Lowest level of a polyomino of 15 squares with repulsive and attractive walls

· · A · ·
· · B C D
E F G H I
J K L M N
O · · · ·

In the union of these 15 unit squares, a particle has the energy ∫|∇ψ|² + ∮αψ², so that ∂ψ/∂n + αψ = 0 on the boundary. Here α = −1 along the top of EF and the left of AB; and α = 1 on every other wall. Bound the lowest eigenvalue λ, in the continuum, and decide its sign. Which shared edges matter most to the lower bound?

Bounds are rounded outwards (lower ones down, upper ones up). Gaps and losses come from the printed numbers.

A constant ψ gives λ ≤ (1×16 − 1×4)/15 = 4/5. Along a straight run of squares, the energy per unit probability is at least the lowest level of an interval with the same length and end coefficients.

direction | runs | length | α at the ends | level ≥
along x | A | 1 | −1, 1 | −1
along x | BCD | 3 | −1, 1 | −1
along x | EFGHI, JKLMN | 5 | 1, 1 | 0.2087
along x | O | 1 | 1, 1 | 1.7070
along y | ABGL | 4 | 1, 1 | 0.2899
along y | CHM, DIN | 3 | 1, 1 | 0.4340
along y | EJO | 3 | −1, 1 | −1
along y | FK | 2 | −1, 1 | −1

No square's two runs are cheaper than E's, so slicing gives λ ≥ −0.7913.

From above, try a piecewise bilinear ψ with these corner values:

 ·  · 11  4  ·  ·
 ·  · 18  6  1  1
12 19 15  6  2  1
 4  7  6  4  2  1
 1  2  3  2  1  0
 1  0  ·  ·  ·  ·

Summed over A to O, ∫|∇ψ|² = (688 + 684 + 124 + 4 + 766 + 708 + 412 + 64 + 6 + 124 + 100 + 52 + 28 + 12 + 10)/6 = 1891/3 and ∫ψ² = (3760 + 4896 + 568 + 58 + 4348 + 5322 + 2356 + 472 + 84 + 502 + 778 + 532 + 196 + 42 + 40)/36 = 11977/18. The integral of ψ² is 1022 where α = −1 and 593/3 where α = 1. So λ ≤ −3492/11977 ≤ −0.2915.

Hersch's method gives each shared edge its own number p, and adds p∫ψ² over that edge to the energy on one side and −p∫ψ² on the other, which changes nothing in total. Each square then separates into intervals with these Robin coefficients at their ends (α at walls), and λ is at least the lowest square's level. The table gives each interval's two coefficients and its ground state, with rounded constants and coordinates measured within the square, and adds up the exact levels, each rounded down.

square | x ends: ground state | y ends: ground state | level ≥
A | (−1, 1): exp(−x) | (−0.105, 1): cos(0.776y + 0.13) | −1.0000 + 0.6025 = −0.3975
B | (−1, 1.156): sinh(0.976(1−x) + 1.2) | (0.516, 0.105): cos(0.745y − 0.61) | −0.9534 + 0.5556 = −0.3978
C | (−1.156, 1.021): cosh(1.17(1−x) + 1.3) | (0.195, 1): cos(0.987y − 0.20) | −1.3721 + 0.9741 = −0.3980
D | (−1.021, 1): cosh(1.02(1−x) + 2.2) | (−0.068, 1): cos(0.807y + 0.084) | −1.0489 + 0.6520 = −0.3969
E | (1, −0.108): cos(0.774x − 0.91) | (1.016, −1): sinh(0.998y + 2.3) | 0.5985 − 0.9951 = −0.3966
F | (0.108, 0.611): cos(0.792x − 0.14) | (0.92, −1): cosh(1.01y + 1.5) | 0.6278 − 1.0257 = −0.3979
G | (−0.611, 0.816): sinh(0.525(1−x) + 0.76) | (0.79, −0.516): sinh(0.350y + 0.48) | −0.2752 − 0.1226 = −0.3978
H | (−0.816, 0.926): sinh(0.790(1−x) + 1.3) | (0.56, −0.195): cos(0.477y − 0.87) | −0.6237 + 0.2276 = −0.3961
I | (−0.926, 1): sinh(0.912(1−x) + 1.5) | (0.411, 0.068): cos(0.660y − 0.56) | −0.8326 + 0.4353 = −0.3973
J | (1, −0.162): cos(0.724x − 0.94) | (1.421, −1.016): sinh(0.960y + 0.82) | 0.5241 − 0.9214 = −0.3973
K | (0.162, 0.28): cos(0.651x − 0.24) | (1, −0.92): sinh(0.905y + 1.5) | 0.4231 − 0.8193 = −0.3962
L | (−0.28, 0.614): sin(0.382(1−x) + 0.56) | (1, −0.79): sinh(0.737y + 0.94) | 0.1456 − 0.5433 = −0.3977
M | (−0.614, 0.791): sinh(0.540(1−x) + 0.83) | (1, −0.56): sinh(0.324y + 0.34) | −0.2918 − 0.1048 = −0.3966
N | (−0.791, 1): sinh(0.738(1−x) + 0.95) | (1, −0.411): sin(0.385y + 0.37) | −0.5454 + 0.1485 = −0.3969
O | (1, 1): cos(1.31x − 0.65) | (1, −1.421): cosh(1.45y + 0.85) | 1.7070 − 2.1026 = −0.3956

Hence λ ≥ −0.3980, set by C. Subdividing tightens this. Each row below uses the optimal p on its grid for the lower bound, and Rayleigh–Ritz with piecewise biquadratic functions for the upper one. The best trial state's kinetic energy is 1.11. Graded parts grow as 1:3:5:… from both ends.

parts per side | numbers p | functions | lower | upper | gap/kinetic energy | time
1 | 20 | 81 | −0.3974 | −0.3874 | 0.90% | 8 ms
2 equal | 100 | 281 | −0.3925 | −0.3894 | 0.28% | 20 ms
4 graded | 440 | 1041 | −0.39070 | −0.38976 | 0.085% | 50 ms
8 graded | 1840 | 4001 | −0.39008 | −0.38982 | 0.023% | 0.2 s
16 graded | 7520 | 15681 | −0.389899 | −0.389836 | 0.0057% | 0.8 s

The attraction pulls λ below zero, which the bilinear trial state is the first to prove.

The undivided squares give −0.3974 with optimal p. Here one edge at a time is held at p = 0, a plain Neumann cut, and the others are re-optimized.

edge | size of its best p | λ ≥ | loss
F–G | 0.61 | −0.6363 | 0.2389
B–G | 0.52 | −0.6075 | 0.2101
B–C | 1.16 | −0.5063 | 0.1089
E–J | 1.02 | −0.4890 | 0.0916
F–K | 0.92 | −0.4755 | 0.0781
G–L | 0.79 | −0.4300 | 0.0326
G–H | 0.82 | −0.4300 | 0.0326
A–B | 0.10 | −0.4289 | 0.0315
E–F | 0.11 | −0.4160 | 0.0186
J–O | 1.42 | −0.4141 | 0.0167
C–D | 1.02 | −0.4058 | 0.0084
H–I | 0.93 | −0.4048 | 0.0074
L–M | 0.61 | −0.4038 | 0.0064
H–M | 0.56 | −0.4022 | 0.0048

No other edge costs more than the last row. The largest p, 1.42 at J–O, isn't the most needed: its two squares hold 2.7% of the best trial state, and those of F–G hold 32%.